Freezing one spin at a time: a lower bound for a 16-site piece of the square lattice in the Hubbard model

The sites, with one orbital each, lie on a square grid:

 1   2   3
 4   5   6
     7   8   9
    10  11  12  13
            14  15  16

The 21 nearest-neighbour bonds are 1–2–3, 4–5–6, 7–8–9, 10–11–12–13, 14–15–16, 1–4, 2–5, 3–6, 5–7, 6–8, 7–10, 8–11, 9–12, 12–14 and 13–15. The Hamiltonian is H = −t Σ hᵢⱼ + U Σ nᵢ↑nᵢ↓, where hᵢⱼ = Σσ (c†ᵢσ cⱼσ + h.c.) hops along a bond. Here t = 1 and U = 4, so energies are in units of t.

We bound E₀, the lowest energy of this finite lattice model with 14 electrons, from below using only 16×16 matrices.

Bounds are rounded outwards (lower ones down, upper ones up), unless marked “about”. Gaps and percentages come from the printed numbers.

The one-electron levels are ±2.938, ±2.429, ±1.883, ±1.124, ±1.071, ±0.626, ±0.342 and 0 (twice), so 14 free electrons close a shell below a gap of 0.342. Minimizing the one-body part and the interaction separately gives about −20.83. From above, the best determinant found, with Sᶻ = 1, gives −10.668 and a matrix-product state of bond dimension 200 gives E₀ ≤ −12.496, a correlation energy of 1.828.

Every multiplet has a state with seven electrons of each spin. Write H = H↑ + H↓, where H↑ has the up spins' one-body terms and half of the interaction. The down electrons don't move in H↑ (a Falicov–Kimball model), so its minimum is found by freezing them on seven sites, raising those by 2, and filling the lowest seven levels. H↓ has the same minimum. There are 11,440 patterns, in 8,437 symmetry classes, and all were bounded in interval arithmetic in 0.5 s. These are the lowest eight and the highest two. A bond is cut if just one of its ends holds a frozen electron.

frozen on | equivalent patterns | bonds cut | moving electrons there | energy ≥
{2, 4, 9, 11, 13, 14, 16} | 1 | 15 | 0.94 | −7.2574
{4, 7, 9, 11, 13, 14, 16} | 1 | 15 | 0.95 | −7.2409
{4, 6, 9, 11, 13, 14, 16} | 1 | 15 | 0.94 | −7.2294
{2, 4, 7, 9, 13, 14, 16} | 1 | 15 | 0.95 | −7.2184
{3, 9, 10, 11, 13, 14, 16} | 1 | 12 | 0.85 | −7.2156
{2, 7, 9, 11, 13, 14, 16} | 1 | 16 | 0.97 | −7.2061
{2, 4, 6, 9, 13, 14, 16} | 1 | 15 | 0.96 | −7.2056
{4, 6, 7, 9, 13, 14, 16} | 1 | 15 | 0.95 | −7.1996
{1, 2, 4, 5, 7, 12, 15} | 1 | 11 | 1.47 | −5.9210
{2, 3, 5, 6, 7, 10, 11} | 1 | 6 | 1.36 | −5.8884

With {2, 4, 9, 11, 13, 14, 16} frozen, the filled levels are −2.608, −1.681, −1.267, −0.882, −0.575, −0.183 and −0.061, and the next is 0.781. Before rounding, the filled levels add up to the table's first energy, so E₀ ≥ 2×(−7.2574) = −14.5148. That closes 76% of the distance from −20.83 to the upper bound and leaves 110% of the correlation energy.

Nothing yet makes the frozen and the moving electrons share one density, as the two spins do at Sᶻ = 0 in any multiplet. Adding Σ wᵢ(nᵢ↑ − nᵢ↓) to H↑ and subtracting it from H↓ leaves H unchanged, and keeps the halves mirror images. A moving electron now pays wᵢ and a frozen one −wᵢ. The table gives mean densities per spin and site for the pattern above, each rounded on its own, and tuned values of w, with w₁ = 0.

equivalent sites | frozen | moving | trial state | w
1 | 0 | 0.80 | 0.44 | 0
2 | 1 | 0.17 | 0.44 | 0.01
3 | 0 | 0.69 | 0.45 | 0.01
4 | 1 | 0.15 | 0.44 | −0.01
5 | 0 | 0.71 | 0.41 | 0.04
6 | 0 | 0.46 | 0.41 | 0.03
7 | 0 | 0.45 | 0.41 | 0.02
8 | 0 | 0.72 | 0.41 | 0.04
9 | 1 | 0.13 | 0.43 | −0.03
10 | 0 | 0.69 | 0.45 | 0.02
11 | 1 | 0.16 | 0.43 | 0
12 | 0 | 0.76 | 0.42 | 0.08
13, 14 | 1 | 0.12 | 0.47 | −0.08
15 | 0 | 0.77 | 0.46 | 0.07
16 | 1 | 0.10 | 0.47 | −0.07

lowest patterns now | bonds cut | filled levels' sum ≥ | Σw over the pattern | energy ≥
{2, 3, 4, 9, 10, 11, 16} | 11 | −6.8954 | −0.07 | −6.8254
{2, 3, 4, 5, 8, 9, 10} | 11 | −6.7394 | 0.08 | −6.8194
{2, 3, 4, 10, 13, 14, 16} | 12 | −7.0186 | −0.2 | −6.8186
{1, 5, 6, 7, 9, 11, 16} | 14 | −6.8285 | −0.01 | −6.8185
{1, 2, 6, 10, 12, 15, 16} | 14 | −6.6779 | 0.14 | −6.8179
{1, 5, 7, 11, 12, 15, 16} | 14 | −6.6775 | 0.14 | −6.8175

So E₀ ≥ 2×(−6.8254) = −13.6508, and the gap shrinks by 43%, to 63% of the correlation energy. For other U and electron numbers N the same steps give:

U | N | a lowest pattern at w = 0 | bonds cut | E₀ ≥ | with tuned w | E₀ ≤ (determinant)
−4 | 14 | {1, 3, 5, 8, 10, 12, 15} | 21 | −40.139 | −39.566 | −36.943
0.5 | 14 | {2, 4, 7, 9, 11, 13, 14} | 17 | −19.613 | −19.367 | −19.248
2 | 14 | {2, 4, 9, 11, 13, 14, 16} | 15 | −16.866 | −16.216 | −14.824
8 | 14 | {3, 9, 10, 11, 13, 14, 16} | 12 | −12.096 | −11.048 | −7.124
16 | 14 | {1, 4, 7, 10, 13, 14, 16} | 10 | −10.246 | −9.361 | −5.706
4 | 8 | {7, 9, 10, 16} | 6 | −15.372 | −14.819 | −13.092
4 | 10 | {3, 4, 9, 13, 16} | 9 | −16.222 | −15.410 | −13.043
4 | 12 | {1, 4, 9, 13, 14, 16} | 9 | −15.830 | −14.901 | −12.006
4 | 16 | {2, 4, 6, 7, 9, 11, 13, 14} | 20 | −11.648 | −11.648 | −8.943
4 | 18 | {1, 3, 5, 6, 7, 8, 10, 12, 15} | 15 | −6.515 | −5.651 | −2.668
4 | 20 | {2, 3, 5, 6, 7, 8, 10, 11, 12, 15} | 9 | 0.170 | 1.099 | 3.994